Handy–Bessis bounds for the well x⁸ + 0.1x⁶ + 0.1x⁴ − 0.25x³ − 6x

A particle on the whole line has H = p² + V, with V = x⁸ + 0.1x⁶ + 0.1x⁴ − 0.25x³ − 6x and ħ = 2m = 1. Bound the lowest level, E₀.

Bounds, including derived ones, are rounded outwards (lower ones down, upper ones up). Widths come from the printed numbers.

The lowest state has no node, so μₜ = ∫xᵗψ dx are the moments of a positive measure. For a test function h, (H − E)h = R with
  R = −h″ + (x⁸ + 0.1x⁶ + 0.1x⁴ − 0.25x³ − 6x − E)h.
At E = E₀, ∫Rψ dx = 0. Taking h = xᵗ gives
  μₜ₊₈ + 0.1μₜ₊₆ + 0.1μₜ₊₄ − 0.25μₜ₊₃ − 6μₜ₊₁ − Eμₜ − t(t − 1)μₜ₋₂ = 0
With μ₀ = 1, in terms of E, μ₁, μ₂, μ₃, μ₄, μ₅, μ₆ and μ₇,
  μ₈ = E + 6μ₁ + 0.25μ₃ − 0.1μ₄ − 0.1μ₆
  μ₉ = Eμ₁ + 6μ₂ + 0.25μ₄ − 0.1μ₅ − 0.1μ₇
  μ₁₀ = 2 − 0.1E − 0.6μ₁ + Eμ₂ + 5.975μ₃ + 0.01μ₄ + 0.25μ₅ − 0.09μ₆
  μ₁₁ = 6μ₁ − 0.1Eμ₁ − 0.6μ₂ + Eμ₃ + 5.975μ₄ + 0.01μ₅ + 0.25μ₆ − 0.09μ₇

Their Hankel matrix must be positive. For instance,
  μ₆μ₈ − μ₇² = Eμ₆ + 6μ₁μ₆ + 0.25μ₃μ₆ − 0.1μ₄μ₆ − 0.1μ₆² − μ₇² ≥ 0
Where that fails, some h has R > 0, which the integral above forbids at E₀. At E = −3.3,
  h = x⁴ − 3x³ + x² + x + 2.2
  h″ = 12x² − 18x + 2
  R = x¹² − 3x¹¹ + 1.1x¹⁰ + 0.7x⁹ + 2.4x⁸ − 0.45x⁷ + 1.07x⁶ − 6.15x⁵ + 21.27x⁴ − 16.45x³ − 14.7x² + 8.1x + 5.26
R is positive, with minimum 0.12 at x ≈ 0.975. As h > 0 too, the local energy E + R/h exceeds E, and E₀ > −3.3 (Barta).
At E = −0.4,
  h = x⁸ − x⁷ − 6x⁶ + 15x⁴ + 12.4x³ − 6x² − 23x − 12
  h″ = 56x⁶ − 42x⁵ − 180x⁴ + 180x² + 74.4x − 12
  R = x¹⁶ − x¹⁵ − 5.9x¹⁴ − 0.1x¹³ + 14.5x¹² + 12.05x¹¹ − 4.85x¹⁰ − 26.26x⁹ − 4.7x⁸ + 30.79x⁷ − 63.3x⁶ − 48.8x⁵ + 116.15x⁴ + 43.96x³ − 44.4x² − 11.6x + 7.2
R is positive, with minimum 0.41 at x ≈ 0.439. Here h changes sign at x ≈ −0.705 and 1.58. Kept only where h < 0, so that hR < 0, the test function is a trial state of energy below E, so E₀ < −0.4.
The table has the best bounds found as more moments are used, each with an exactly checked h. Diagonalization guides the search for E. The interval's width is relative to the first excitation energy, E₁ − E₀ ≈ 5.78.

moments up to | matrix size | E₀ | width | seconds
x⁸ | 5 | ≥ −5.1 | — | 0.02
x¹⁰ | 6 | ≥ −5.1 | — | 0.02
x¹² | 7 | ≥ −3.2 | — | 0.02
x¹⁴ | 8 | [−1.7, 1.6] | 0.57 | 0.04
x¹⁶ | 9 | [−1.7, −0.59] | 0.19 | 0.05
x²⁰ | 11 | [−1.07, −0.86] | 0.036 | 0.09
x²⁴ | 13 | [−1.030, −0.993] | 0.0064 | 0.1
x²⁸ | 15 | [−1.0044, −0.9981] | 0.0011 | 0.2
x³² | 17 | [−1.0034, −1.00234] | 1.8×10⁻⁴ | 0.3
x⁴⁰ | 21 | [−1.002697, −1.002671] | 4.5×10⁻⁶ | 0.5

Any positive factor may multiply both the measure and the test function, which changes the recursion. With moments up to x²⁰, and factors scaled to the diagonalized state's size:

factor | E₀ | width
exp(−0.2x²) | [−1.09, −0.90] | 0.033
exp(−0.5x²) | [−1.12, −0.952] | 0.029
exp(−x²) | [−1.09, −0.95] | 0.024
exp(−0.1x⁴) | [−1.048, −0.971] | 0.013
exp(−0.2x⁴) | [−1.030, −0.997] | 0.0057
exp(−0.6x⁴) | [−1.0062, −0.9981] | 0.0014

With the factor exp(−0.6x⁴),
  R = −h″ + 4.8x³h′ + (x⁸ − 5.66x⁶ + 0.1x⁴ − 0.25x³ + 7.2x² − 6x − E)h
  μₜ₊₈ − 5.66μₜ₊₆ + 0.1μₜ₊₄ − 0.25μₜ₊₃ + 2.4(2t + 3)μₜ₊₂ − 6μₜ₊₁ − Eμₜ − t(t − 1)μₜ₋₂ = 0
At E = −1.1,
  h = x⁸ − x⁷ + 8x⁵ + 1.6x⁴ − 9.5x³ + 6.2x² + 22x + 14.35
  h′ = 8x⁷ − 7x⁶ + 40x⁴ + 6.4x³ − 28.5x² + 12.4x + 22
  h″ = 56x⁶ − 42x⁵ + 160x³ + 19.2x² − 57x + 12.4
  R = x¹⁶ − x¹⁵ − 5.66x¹⁴ + 13.66x¹³ + 1.7x¹² − 55.13x¹¹ + 42.994x¹⁰ + 29.77x⁹ − 15.482x⁸ + 122.63x⁷ − 139.986x⁶ − 163.35x⁵ + 158.855x⁴ + 52.7625x³ − 41.06x² − 4.9x + 3.385
R is positive, with minimum 0.16 at x ≈ 1.01. Also h > 0, so E₀ > −1.1.
At E = −0.85,
  h = x⁸ − 3x⁶ − 10x⁵ + x⁴ + 12.6x³ − 8x² − 31x − 18
  h′ = 8x⁷ − 18x⁵ − 50x⁴ + 4x³ + 37.8x² − 16x − 31
  h″ = 56x⁶ − 90x⁴ − 200x³ + 12x² + 75.6x − 16
  R = x¹⁶ − 8.66x¹⁴ − 10x¹³ + 18.08x¹² + 68.95x¹¹ + 31.64x¹⁰ − 108.566x⁹ − 77.27x⁸ − 117.53x⁷ + 125.78x⁶ + 256.56x⁵ − 113.2x⁴ − 108.79x³ + 37.6x² + 6.05x + 0.7
R is positive, with minimum 0.25 at x ≈ 0.626. Here h changes sign at x ≈ −0.924 and 2.56, so E₀ < −0.85.

moments up to | E₀ with this factor | width | seconds
x⁸ | ≥ −90.7 | — | 0.03
x¹⁰ | [−34.2, 6.2] | 7.0 | 0.05
x¹² | [−5.1, 0.5] | 0.97 | 0.05
x¹⁴ | [−1.32, −0.51] | 0.14 | 0.07
x¹⁶ | [−1.07, −0.89] | 0.031 | 0.06
x²⁰ | [−1.0062, −0.9981] | 0.0014 | 0.1
x²⁴ | [−1.0033, −1.00234] | 1.7×10⁻⁴ | 0.2
x²⁸ | [−1.002723, −1.002661] | 1.1×10⁻⁵ | 0.2
x³² | [−1.0026879, −1.0026848] | 5.4×10⁻⁷ | 0.3
x⁴⁰ | [−1.00268591, −1.00268589] | 3.5×10⁻⁹ | 0.6

Perturbation theory about the oscillator 4x², whose lowest state is exp(−x²), multiplies that state by 1 + h₁ + h₂ + …, with
  h₁ = (11760x + 2103x² + 160x³ − 1158x⁴ − 592x⁶ − 240x⁸)/7680
Its partial sums, of the terms as rounded, compare with the best bounds on E₀ as follows.

order | energy term | sum | (sum − nearer bound)/(E₁ − E₀)
0 and 1 | 1859/1280 ≈ 1.45 | 1.45 | 0.42
2 | ≈ −4.01 | −2.56 | −0.27
3 | ≈ 45.04 | 42.48 | 7.5
4 | ≈ −2905.82 | −2863.34 | −500

Let E* be the lowest level for V = x⁸ + 0.05x⁶ + 0.1x⁴ − 0.25x³ − 6x. With test functions exp(−0.6x⁴) h,
  R = −h″ + 4.8x³h′ + (x⁸ − 5.71x⁶ + 0.1x⁴ − 0.25x³ + 7.2x² − 6x − E)h
  μₜ₊₈ − 5.71μₜ₊₆ + 0.1μₜ₊₄ − 0.25μₜ₊₃ + 2.4(2t + 3)μₜ₊₂ − 6μₜ₊₁ − Eμₜ − t(t − 1)μₜ₋₂ = 0
  μ₈ = E + 6μ₁ − 7.2μ₂ + 0.25μ₃ − 0.1μ₄ + 5.71μ₆
  μ₉ = Eμ₁ + 6μ₂ − 12μ₃ + 0.25μ₄ − 0.1μ₅ + 5.71μ₇
At E = −1.6,
  h = x⁶ − x³ + 1.4x² + 2.5x + 2.2
  h′ = 6x⁵ − 3x² + 2.8x + 2.5
  h″ = 30x⁴ − 6x + 2.8
  R = x¹⁴ − 5.71x¹² − x¹¹ + 1.5x¹⁰ + 7.96x⁹ + 30.206x⁸ − 20.375x⁷ − 10.572x⁶ − 21.7x⁵ − 0.885x⁴ + 19.45x³ + 3.08x² − 3.2x + 0.72
R is positive, with minimum 0.35 at x ≈ 0.194. Also h > 0, so E* > −1.6.
At E = 1,
  h = x⁴ − 3x² − 7x − 4
  h′ = 4x³ − 6x − 7
  h″ = 12x² − 6
  R = x¹² − 8.71x¹⁰ − 7x⁹ + 13.23x⁸ + 39.72x⁷ + 48.94x⁶ − 5.95x⁵ − 50.05x⁴ − 65x³ + 4.2x² + 31x + 10
R is positive, with minimum 1.2 at x ≈ −0.461. Here h changes sign at x ≈ −0.779 and 2.53, so E* < 1.
Moments up to x⁴⁰ put E* in [−1.03439930, −1.03439927], and E* − E₀ in [−0.03171341, −0.03171336].